Two-sided bounds for a Dirac particle in an inverse power

In the continuum in three dimensions (ħ = c = 1, unit mass), the radial Dirac equations are G′ + κG/r = (1 + E − V)F and F′ − κF/r = (1 − E + V)G, with V = −0.4/r^(3/4). Bound the lowest level above −1 for κ = −1 (1s1/2), κ = −2 (2p3/2) and κ = 1 (2p1/2). Errors are relative to the binding energy 1 − E.

Bounds are rounded outwards (lower ones down, upper ones up). Errors come from the printed numbers.

Eliminating F shows that Q = ∫[(G′ + κG/r)²/(1 + E − V) + (1 − E + V)G²] dr vanishes on an eigenfunction. Its denominator is positive for E > −1, as V ≤ 0. Completing the square with any guess y(r) for −F/G gives Q ≥ ∫(1 + y²)(L − E)G² dr, where L = V + (1 − y² + y′ − 2κy/r)/(1 + y²). So E ≥ inf L. Since Q falls as E rises, any G with Q < 0 at a trial energy under 1 puts a level below it (Talman's minimax). Averages are taken in G². From a simple start, and with coefficients from convex optimization, each step adds the term that does best and can be rounded and proved in interval arithmetic, with near ties going to the shorter formula. A few of the others, picked by rank, are compared with it, using unrounded and uncertified optima. The tables give L at a few radii, the lower bound's error, and the time to round and prove it. Errors are measured from the middle of a validated node count's interval.

Take κ = −1 (1s1/2).
1. With y = 0.2, L = V + (0.96 + 0.4/r)/1.04 ≥ 0.8756, tightest at r ≈ 2.7.
2. Adding 1/(2 + r) removes 93% of the error. That gain would be 94% as large with r/(1 + r) and 50% with r/(10 + r). With y = 0.227 − 0.198/(2 + r), y′ + 2y/r = 0.454/r − 0.198(4 + r)/(r(2 + r)²) and L ≥ 0.88473, tightest at r ≈ 1.1 and 5.0.
3. Adding r/(1 + r²) removes 67% of the error. That gain would be 97% as large with r/√(0.25 + r²) and 12% with r/√(25 + r²). With y = 0.2287 − 0.24/(2 + r) + 0.019r/(1 + r²), y′ + 2y/r = 0.4574/r − 0.24(4 + r)/(r(2 + r)²) + 0.019(3 + r²)/(1 + r²)² and L ≥ 0.88516, tightest at r ≈ 1.8 and 5.4.
4. Adding r/√(0.04 + r²) removes 39% of the error. That gain would be 44% as large with r e^(−r) and 11% with 1/(1 + r). With y = 0.196 − 0.236/(2 + r) + 0.0163r/(1 + r²) + 0.03251r/√(0.04 + r²), y′ + 2y/r = 0.392/r − 0.236(4 + r)/(r(2 + r)²) + 0.0163(3 + r²)/(1 + r²)² + 0.16255(3 + 50r²)/(1 + 25r²)^(3/2) and L ≥ 0.88524, tightest at r ≈ 1.6 and 5.5.
A node count gives 0.8853674 < E < 0.8853675.
step | L(0.6) | L(1.7) | L(3.4) | L(6) | L(10) | error | time
1 | 0.9774 | 0.8806 | 0.8764 | 0.8828 | 0.8904 | 8.5% | 20 ms
2 | 0.88903 | 0.88507 | 0.88493 | 0.88481 | 0.88564 | 0.56% | 70 ms
3 | 0.88609 | 0.88518 | 0.88526 | 0.88518 | 0.88569 | 0.18% | 0.2 s
4 | 0.88575 | 0.88526 | 0.88537 | 0.88526 | 0.88577 | 0.11% | 0.3 s
G = r e^(−0.39r) has ⟨V⟩ ≈ −0.18807542 and ⟨0.39²/(1.88547 − V)⟩ ≈ 0.07354538, whose sum is below −0.11453, so E ≤ 0.88547 (0.089%). G = r^1.04 e^(−0.401r) has ⟨V⟩ ≈ −0.18682872 and ⟨(0.04/r − 0.401)²/(1.885412 − V)⟩ ≈ 0.07224048, whose sum is below −0.114588, so E ≤ 0.885412 (0.039%). The Schrödinger equation gives about 0.88725, rest mass included, which these bounds exclude even without the node count.

Take κ = −2 (2p3/2).
1. With y = 0.13, L = V + (0.9831 + 0.52/r)/1.0169 ≥ 0.9465, tightest at r ≈ 8.4.
2. Adding 1/(5 + r) removes 97% of the error. That gain would be 92% as large with r e^(−0.05r). With y = 0.1485 − 0.3254/(5 + r), y′ + 4y/r = 0.594/r − 0.3254(20 + 3r)/(r(5 + r)²) and L ≥ 0.948557, tightest at r ≈ 4.0 and 11.
3. Adding e^(−r) removes 47% of the error. That gain would be 53% as large with r e^(−2r). With y = 0.1484 − 0.3264/(5 + r) − 0.0149e^(−r), y′ + 4y/r = 0.5936/r − 0.3264(20 + 3r)/(r(5 + r)²) + 0.0149(r − 4)e^(−r)/r and L ≥ 0.948584, tightest at r ≈ 2.2 and 10.
A node count gives 0.94861440 < E < 0.94861441.
step | L(3) | L(5.6) | L(9.2) | L(14) | L(20) | error | time
1 | 0.9617 | 0.9482 | 0.9466 | 0.9480 | 0.9500 | 4.1% | 10 ms
2 | 0.948679 | 0.948594 | 0.948568 | 0.948585 | 0.948775 | 0.11% | 80 ms
3 | 0.948589 | 0.948601 | 0.948587 | 0.948624 | 0.948823 | 0.059% | 0.2 s
G = r² e^(−0.25r) has ⟨V⟩ ≈ −0.08210568 and ⟨0.25²/(1.948679 − V)⟩ ≈ 0.03078417, whose sum is below −0.051321, so E ≤ 0.948679 (0.13%). G = r^2.15 e^(−0.272r) has ⟨V⟩ ≈ −0.082989468 and ⟨(0.15/r − 0.272)²/(1.9486216 − V)⟩ ≈ 0.031610980, whose sum is below −0.0513784, so E ≤ 0.9486216 (0.014%).

Take κ = 1 (2p1/2).
1. With y = −0.2, L = V + (0.96 + 0.4/r)/1.04 ≥ 0.8756, tightest at r ≈ 2.7.
2. Adding 1/(0.5 + r) removes 99% of the error. That gain would be 98% as large with r/(1 + r). With y = 0.145 − 1.68/(0.5 + r), y′ − 2y/r = −0.29/r + 6.72(1 + 3r)/(r(1 + 2r)²) and L ≥ 0.94665, tightest at r ≈ 9.7.
3. Adding r/√(25 + r²) removes 60% of the error. That gain would be 95% as large with r/(1 + r²). With y = 0.22 − 1.841/(0.5 + r) − 0.0672r/√(25 + r²), y′ − 2y/r = −0.44/r + 7.364(1 + 3r)/(r(1 + 2r)²) + 0.0672(25 + 2r²)/(25 + r²)^(3/2) and L ≥ 0.94693, tightest at r ≈ 2.2 and 6.3.
A node count gives 0.9471204 < E < 0.9471205.
step | L(2) | L(5.1) | L(8.7) | L(13) | L(20) | error | time
1 | 0.8775 | 0.8806 | 0.8883 | 0.8942 | 0.9000 | 135% | 10 ms
2 | 0.95026 | 0.94689 | 0.94667 | 0.94678 | 0.94749 | 0.89% | 80 ms
3 | 0.94701 | 0.94697 | 0.94696 | 0.94696 | 0.94699 | 0.36% | 0.2 s
G = r² e^(−0.27r) has ⟨V⟩ ≈ −0.08698433 and ⟨(3/r − 0.27)²/(1.947146 − V)⟩ ≈ 0.03413008, whose sum is below −0.052854, so E ≤ 0.947146 (0.048%).

Without the node counts, the best bounds above put E(−2) − E(−1) between 0.06317 and 0.06339, and E(1) − E(−2) between −0.00170 and −0.00143, which fixes the sign of this spin–orbit splitting.